Building a superpotential for a sum of two powers in two dimensions, one function at a time

In the continuum in two dimensions, H = −∇² + V(r) (ħ = 1, mass ½), with V(r) = r⁴ + 4√r. Bound the lowest level E with m = 0 and with |m| = 1 by factorizing H. Errors are relative to the kinetic energy.

Bounds are rounded outwards (lower ones down, upper ones up). Errors come from the printed numbers, unless stated otherwise.

For m = 0 and any φ(r), let A = d/dr − 1/(2r) + φ. On reduced radial functions H = A†A + L, where L = V + φ′ + φ/r − φ², so E ≥ inf L (Barta), as A†A ≥ 0. If the solution of Au = 0 has a finite norm and energy, it gives the upper bound ⟨L⟩. Maximizing inf L is a convex problem. Of 36 candidate terms, each step adds the one that does best and can be rounded and proved in interval arithmetic, with near ties going to the shorter formula. A few of the others, picked by rank, are compared with it, using unrounded and uncertified optima. The tables give each step's bounds, L at a few radii, and the time to round and prove the lower bound. Errors are measured from the middle of the node count's interval.

1. Alone, r e^(−0.5r) leaves an error of 37%. Using √r instead would make it 1.2 times as large, and using r/√(1 + r²) instead would make it 1.3 times as large. With φ = 2.5r e^(−0.5r), L = 4√r + r⁴ + 5e^(−0.5r) − 1.25r e^(−0.5r) − 6.25r²e^(−r) ≥ 4.85, tightest at r ≈ 0.86.
2. Adding r/(1 + r²) removes 28% of the error. That gain would be 99% as large with r e^(−r²), 37% with r^(1/4) and under 1% with 1/r. With φ = 5r e^(−0.5r) − 2.47r/(1 + r²), L = 4√r + r⁴ + 10e^(−0.5r) − 2.5r e^(−0.5r) − 4.94/(1 + r²) − 25r²e^(−r) + 24.7r²e^(−0.5r)/(1 + r²) − 1.1609r²/(1 + r²)² ≥ 5.04, tightest at r ≈ 0 and 1.1.
3. Adding r e^(−0.25r²) removes 72% of the error. That gain would be 91% as large with r/√(0.25 + r²), 79% with 1/(2 + r) and under 1% with 1/r. With φ = 9r e^(−0.5r) − 3.6r/(1 + r²) − 2.42r e^(−0.25r²), φ′ = (9 − 4.5r)e^(−0.5r) + 3.6(1 + r)(r − 1)/(1 + r²)² + 1.21(r² − 2)e^(−0.25r²) and L ≥ 5.4, tightest at r ≈ 0.40 and 1.1.
4. Adding r/(4 + r²) removes 66% of the error. That gain would be 98% as large with r/√(1 + r²). With φ = 6.4r e^(−0.5r) − 2.38r/(1 + r²) − 7.9r e^(−0.25r²) + 26.5r/(4 + r²), φ′ = 3.2(2 − r)e^(−0.5r) + 2.38(1 + r)(r − 1)/(1 + r²)² + 3.95(r² − 2)e^(−0.25r²) − 26.5(2 + r)(r − 2)/(4 + r²)² and L ≥ 5.49, tightest at r ≈ 0 and 0.51.
5. Adding e^(−5r) removes 79% of the error. That gain would be about as large with 1/(0.2 + r). With φ = 4.4r e^(−0.5r) − 1.82r/(1 + r²) − 8.6r e^(−0.25r²) + 33.84r/(4 + r²) + 0.007e^(−5r), φ′ = 2.2(2 − r)e^(−0.5r) + 1.82(1 + r)(r − 1)/(1 + r²)² + 4.3(r² − 2)e^(−0.25r²) − 33.84(2 + r)(r − 2)/(4 + r²)² − 0.035e^(−5r) and L ≥ 5.5269, tightest at r ≈ 0.34 and 0.92.

A validated node count gives 5.5365529 < E < 5.5365530, with a kinetic energy near 1.88.
step | lower | error | upper | error | L(0.05) | L(0.29) | L(0.61) | L(1) | L(2) | time
1 | 4.85 | 37% | u ∉ L² | – | 5.70 | 5.78 | 5.12 | 4.98 | 19.19 | 30 ms
2 | 5.04 | 26% | u ∉ L² | – | 5.60 | 5.63 | 5.56 | 5.08 | 16.06 | 60 ms
3 | 5.4 | 7.3% | u ∉ L² | – | 6.21 | 5.47 | 5.47 | 5.41 | 13.11 | 0.1 s
4 | 5.49 | 2.5% | 5.53690 | 0.018% | 5.922 | 5.576 | 5.496 | 5.501 | 6.254 | 0.3 s
5 | 5.5269 | 0.51% | 5.536568 | 0.00080% | 5.5352 | 5.5284 | 5.5393 | 5.5296 | 5.813 | 0.3 s

Refitting without one term multiplies the final unrounded error by 15 (r e^(−0.5r)), 15 (r/(1 + r²)), 19 (r e^(−0.25r²)), 15 (r/(4 + r²)) and 4.6 (e^(−5r)). At step 3 the dual optimum (uncertified), the lowest-energy distribution that these terms can't rule out, puts probabilities 0.60 and 0.40 at r ≈ 0.405 and 1.05. Its ⟨r⟩ ≈ 0.663 and ⟨V⟩ ≈ 3.67 compare with the true 0.648 and 3.65.

For |m| = 1, L = V + φ′ + 3φ/r − φ².

1. Alone, r/√(4 + r²) leaves an error of 22%. Using r instead would make it 1.1 times as large, and using r/(4 + r²) instead would make it 1.3 times as large. With φ = 4.3r/√(4 + r²), L = 4√r + r⁴ + 17.2/√(4 + r²) − 18.49r²/(4 + r²) − 4.3r²/(4 + r²)^(3/2) ≥ 8.43, tightest at r ≈ 1.2. Here u = r^(3/2) exp(−4.3√(4 + r²)).
2. Adding a constant removes 13% of the error. That gain would be 102% as large with r e^(−25r²) (a longer formula, which leaves nearly the same error). With φ = 4r/√(4 + r²) + 0.0006, L = 0.0018/r − 0.00000036 + 4√r + r⁴ + 16/√(4 + r²) − 0.0048r/√(4 + r²) − 16r²/(4 + r²) − 4r²/(4 + r²)^(3/2) ≥ 8.54, tightest at r ≈ 0.0093 and 1.1. Here u = r^(3/2) exp(−0.0006r − 4√(4 + r²)).
3. Adding √(2 + r) removes 96% of the error. That gain would be 98% as large with r e^(−0.25r²). With φ = −10r/√(4 + r²) − 28.1 + 19.885√(2 + r), L = −84.3/r − 1580.43645 + 4√r − 395.413225r + r⁴ + 59.655√(2 + r)/r + 1117.537√(2 + r) + 397.7r√(2 + r)/√(4 + r²) + 9.9425/√(2 + r) − 40/√(4 + r²) − 562r/√(4 + r²) − 100r²/(4 + r²) + 10r²/(4 + r²)^(3/2) ≥ 9.26, tightest at r ≈ 0.62 and 1.3.

A validated node count gives 9.288333 < E < 9.288334, with a kinetic energy near 3.95.
step | lower | error | upper | error | L(0.2) | L(0.6) | L(0.93) | L(1.3) | L(2) | time
1 | 8.43 | 22% | 9.47 | 4.6% | 10.14 | 9.77 | 8.77 | 8.60 | 17.73 | 30 ms
2 | 8.54 | 19% | 9.62 | 8.4% | 9.58 | 9.41 | 8.69 | 8.87 | 18.60 | 60 ms
3 | 9.26 | 0.72% | 9.28930 | 0.024% | 9.396 | 9.263 | 9.276 | 9.260 | 10.609 | 0.1 s

At step 3 the dual optimum (uncertified), the lowest-energy distribution that these terms can't rule out, puts probabilities 0.5212 and 0.4788 at r ≈ 0.6084 and 1.318. Its ⟨r⟩ ≈ 0.948 and ⟨V⟩ ≈ 5.34 compare with the true 0.952 and 5.34.

These factorizations alone put the excitation energy between 3.723 and 3.763.